Anticommutation bounds for the XYZ model on a strip of 5 edge-sharing triangles

With Pauli matrices X, Y, Z on 7 sites, H is the sum of
2XᵢXⱼ + 3YᵢYⱼ + 4ZᵢZⱼ on i–j = 1–2, 1–3, 2–3, 2–4, 3–4, 3–5, 4–5, 4–6, 5–6, 5–7, 6–7
Bound its lowest eigenvalue E₀.

Bounds, including those on the stars' eigenvalues, are rounded outwards (lower ones down, upper ones up). Percentages come from the printed bounds.

The 33 terms alone give E₀ ≥ −11×2 − 11×3 − 11×4 = −99. If strings P anticommute in pairs, (Σ cP)² = Σ c². Split H into such groups, and add up their minima:
  2X₁X₂ + 3Y₁Y₃ + 4Z₂Z₃ ≥ −√29
  3Y₁Y₂ + 2X₂X₃ + 4Z₂Z₄ ≥ −√29
  4Z₁Z₂ + 2X₁X₃ + 3Y₂Y₃ ≥ −√29
  4Z₁Z₃ + 3Y₃Y₄ + 2X₃X₅ ≥ −√29
  2X₂X₄ + 4Z₃Z₄ + 3Y₄Y₆ ≥ −√29
  3Y₂Y₄ + 2X₃X₄ + 4Z₄Z₅ ≥ −√29
  3Y₃Y₅ + 2X₄X₅ + 4Z₅Z₇ ≥ −√29
  4Z₃Z₅ + 3Y₄Y₅ + 2X₅X₇ ≥ −√29
  2X₄X₆ + 3Y₅Y₆ + 4Z₆Z₇ ≥ −√29
  4Z₄Z₆ + 2X₅X₆ + 3Y₆Y₇ ≥ −√29
  4Z₅Z₆ + 3Y₅Y₇ + 2X₆X₇ ≥ −√29
So E₀ ≥ −11×√29 ≥ −59.237.

Or split H into stars, each with half of each of one site's bonds. Their lowest eigenvalues are at least −6.075 for {1,7}, −8.068 for {2,6} and −9.863 for {3,4,5}, so E₀ ≥ −57.875.

From above, take a stabilizer state with X₁X₂ = Y₁Y₂ = X₃X₄ = Y₃Y₄ = X₅X₆ = Y₅Y₆ = −1. Then Z₁Z₂ = −X₁X₂·Y₁Y₂ = −1, Z₃Z₄ = −X₃X₄·Y₃Y₄ = −1 and Z₅Z₆ = −X₅X₆·Y₅Y₆ = −1. The other 24 terms average 0, as each anticommutes with one of these (X₁X₃ with Y₁Y₂, Y₁Y₃ with X₁X₂, Z₁Z₃ with X₁X₂, X₂X₃ with Y₁Y₂, Y₂Y₃ with X₁X₂, Z₂Z₃ with X₁X₂, X₂X₄ with Y₁Y₂, Y₂Y₄ with X₁X₂, …). So E₀ ≤ −3×4 − 3×3 − 3×2 = −27.

Diagonalization certifies −34.66528 ≤ E₀ ≤ −34.66527. Relative to that upper bound, the groups are 71% off, the stars 67% and the stabilizer state 22%. A moment bound minimizes ⟨H⟩ requiring only ⟨O†O⟩ ≥ 0, for O in the span of 1 and:
  the 21 single Paulis (36 moments after symmetry): E₀ ≥ −55.439, 60% off
  the 33 terms, knowing only which anticommute (Lovász): E₀ ≥ −59.237, 71% off
  the terms, with their true products (159 moments): E₀ ≥ −38.118, 10% off
  + all strings on a site or bond (312 moments, 0.1 s): E₀ ≥ −37.695, 8.7% off
  + products of touching terms (612 moments, 1 s): E₀ ≥ −34.695, 0.086% off
  + products of any two terms (1026 moments, 23 s): E₀ ≥ −34.6653, <0.001% off

Uncertified means of each type of term:
term | Lovász | last relaxation | a ground state
XX | −0.371 | −0.328 | −0.328
YY | −0.557 | −0.343 | −0.343
ZZ | −0.743 | −0.366 | −0.366